The spatial extent of MgCl⁻ from energy bounds alone

MgCl⁻ has a bond of 2.42 Å, with z pointing from Mg to Cl. Ĥ is the Coulomb Hamiltonian of 10 electrons (20 more are frozen) in 8 orbitals: 7σ² 8σ² 3π⁴ 9σ² of Hartree–Fock (RHF) in aug-cc-pVDZ, and the 3 virtual combinations closest to the ANO-RCC-MB space. Its rounded integrals define a finite-basis problem, not the continuum one. Energies are in mEh, with totals counted from E(RHF) = −659.212 Eh. The Fock levels are 7σ −843 (92% on Cl), 8σ −286 (91% on Cl), 3π −250 (97% on Cl), 9σ −52 (96% on Mg), 4π 243 (97% on Mg) and 10σ 350 (87% on Mg). Percentages are uncertified weights of orbitals on atoms and, below, of vectors in excitations i → a of the RHF determinant (only the largest are listed).

ψ is the lowest of 328 ¹A₁ states (in C₂v), and A is the spatial extent, Σr² over the 10 active electrons, about the centre of nuclear charge (in a₀²). Operators are projected on these states. Enclose ⟨A⟩ in ψ from the concavity of the lowest energy of Ĥ + λA, using a sharp floor under the second level and these trial states, found anew at each λ in fixed orbitals: configuration interaction truncated by excitation rank. Bounds are rounded outwards. Widths are taken from the printed bounds; other table entries, intermediate steps and diagnostics use unrounded values.

As exceptions, the worked example's bounds on ⟨A⟩, its δ, each λ* and ratios quoted in the text come from the printed numbers. The Ritz bound U is rounded up, and Temple's L down.

Shell by shell, RHF gives 2×6.263 (7σ) + 2×8.129 (8σ) + 4×8.145 (3π) + 2×33.981 (9σ) ≈ 129.33. A's spectrum lies between A₋ = 89 and A₊ = 231. With ψ as a trial state, the lowest ¹A₁ level of Ĥ + λ(A − 129) obeys E₀(λ) ≤ E₀(0) + λ(⟨A⟩ − 129). So ⟨A⟩ is enclosed by a Ritz bound U ≥ E₀(0) and Temple's L = E − σ²/(β − E) ≤ E₀(±λ), where E and σ are a trial state's mean energy and spread. β is the second level (at λ = 0, 82% 9σ → 10σ) rounded down, and is proved by an untimed Cholesky factorization after lifting the lowest state. λ is in mEh per a₀².

CISDT (127 functions) has U = −22.60. At λ = 1, L = −24.879 − 17.854²/(219 + 24.879) ≈ −26.19, so ⟨A⟩ ≥ 129 + (−26.19 + 22.60)/1 ≈ 125.4. At λ = −1, L = −22.174 − 16.714²/(231 + 22.174) ≈ −23.28, so ⟨A⟩ ≤ 129 + (−22.60 + 23.28)/1 ≈ 129.7.
λ | E | σ | β | L | ⟨A⟩
−5 | −35.92 | 14.3 | 189 | −36.83 | ≤ 131.9
−2 | −23.44 | 16.1 | 233 | −24.46 | ≤ 130.0
−1 | −22.17 | 16.7 | 231 | −23.28 | ≤ 129.7
−0.5 | −22.17 | 17.0 | 228 | −23.33 | ≤ 130.5
−0.2 | −22.38 | 17.2 | 227 | −23.57 | ≤ 133.9
0 | −22.61 | 17.3 | 226 | −23.82 | –
0.2 | −22.91 | 17.4 | 225 | −24.14 | ≥ 121.3
0.5 | −23.51 | 17.6 | 224 | −24.76 | ≥ 124.6
1 | −24.88 | 17.9 | 219 | −26.19 | ≥ 125.4
2 | −29.09 | 18.3 | 201 | −30.55 | ≥ 125.0
5 | −53.81 | 19.0 | 147 | −55.62 | ≥ 122.3

Summed over excited states, the uncertified curvature −E₀″(0) is χ = 2×13.5²/249 (82% 9σ → 10σ) + 2×5.80²/291 (51% 3π → 4π) + 2×3.92²/309 (50% 9σ² → 4π²) + … ≈ 1.84. If the uncertainty δ = U − L(0) = 1.22 and χ stayed constant, ±λ would give a width of 2δ/λ + χλ, which is least, 4.2, at λ* = √(2.44/1.84) ≈ 1.2. Of the actual 4.3, rounding aside, about 47% comes from the errors of L, 43% from curvature and the rest from the error of U. Upper bounds E cannot replace L: doing so at λ = ±0.005 would claim [127.6630, 127.6721], and miss the true 127.6557.

For each trial space, trying round λ in a range set by λ*, the excitation gap and A's spread, and with the width in units of 1.67, the distance from RHF's 129.33 to the uncertified true 127.66:
trial | dimension | ms each | δ | λ* | best λ tried | lower | upper | width
RHF | 1 | <0.1 | 48 | 7.2 | ±5 | 105 | 148 | 26
CISD | 44 | 0.3 | 2.5 | 1.6 | ±2 | 124.2 | 130.6 | 3.8
CISDT | 127 | 0.7 | 1.2 | 1.2 | ±1 | 125.4 | 129.7 | 2.6
CISDTQ | 251 | 3 | 0.026 | 0.17 | ±0.2 | 127.33 | 127.97 | 0.38
CISDTQ5 | 309 | 4 | 0.00014 | 0.012 | ±0.01 | 127.632 | 127.679 | 0.028

From CISDT to CISDTQ5, δ shrinks 8600-fold and the width 91-fold. The RHF value, 129.3256, is first excluded by CISDTQ, and CISDTQ5 proves that correlation in this space lowers ⟨A⟩ by 1.646 to 1.694 a₀². Of the uncertified shift, −1.67, changes of occupation (chiefly 8σ −0.006, 3π −0.005, 9σ −0.107, 4π +0.106 and 10σ +0.012) supply −0.83. The other −0.84 is off-diagonal, A_pq times the density matrix, with its largest term from 9σ–10σ (2×10.9×(−0.0385) ≈ −0.84).

Varying Mg–Cl, with new orbitals but λ kept near its best value above, CISDTQ5 gives:
Mg–Cl | RHF value | β − U | δ | λ | lower | upper
2.10 Å | 123.22 | 261 | 0.00050 | ±0.02 | 121.575 | 121.655
2.42 Å | 129.33 | 249 | 0.00014 | ±0.01 | 127.632 | 127.679
2.80 Å | 139.21 | 232 | 1.5×10⁻⁵ | ±0.005 | 137.528 | 137.547
3.30 Å | 157.25 | 218 | 1.4×10⁻⁵ | ±0.005 | 155.552 | 155.574
3.90 Å | 185.89 | 210 | 1.5×10⁻⁶ | ±0.005 | 184.205 | 184.227

So ⟨A⟩ rises at each step from 2.10 Å to 3.90 Å.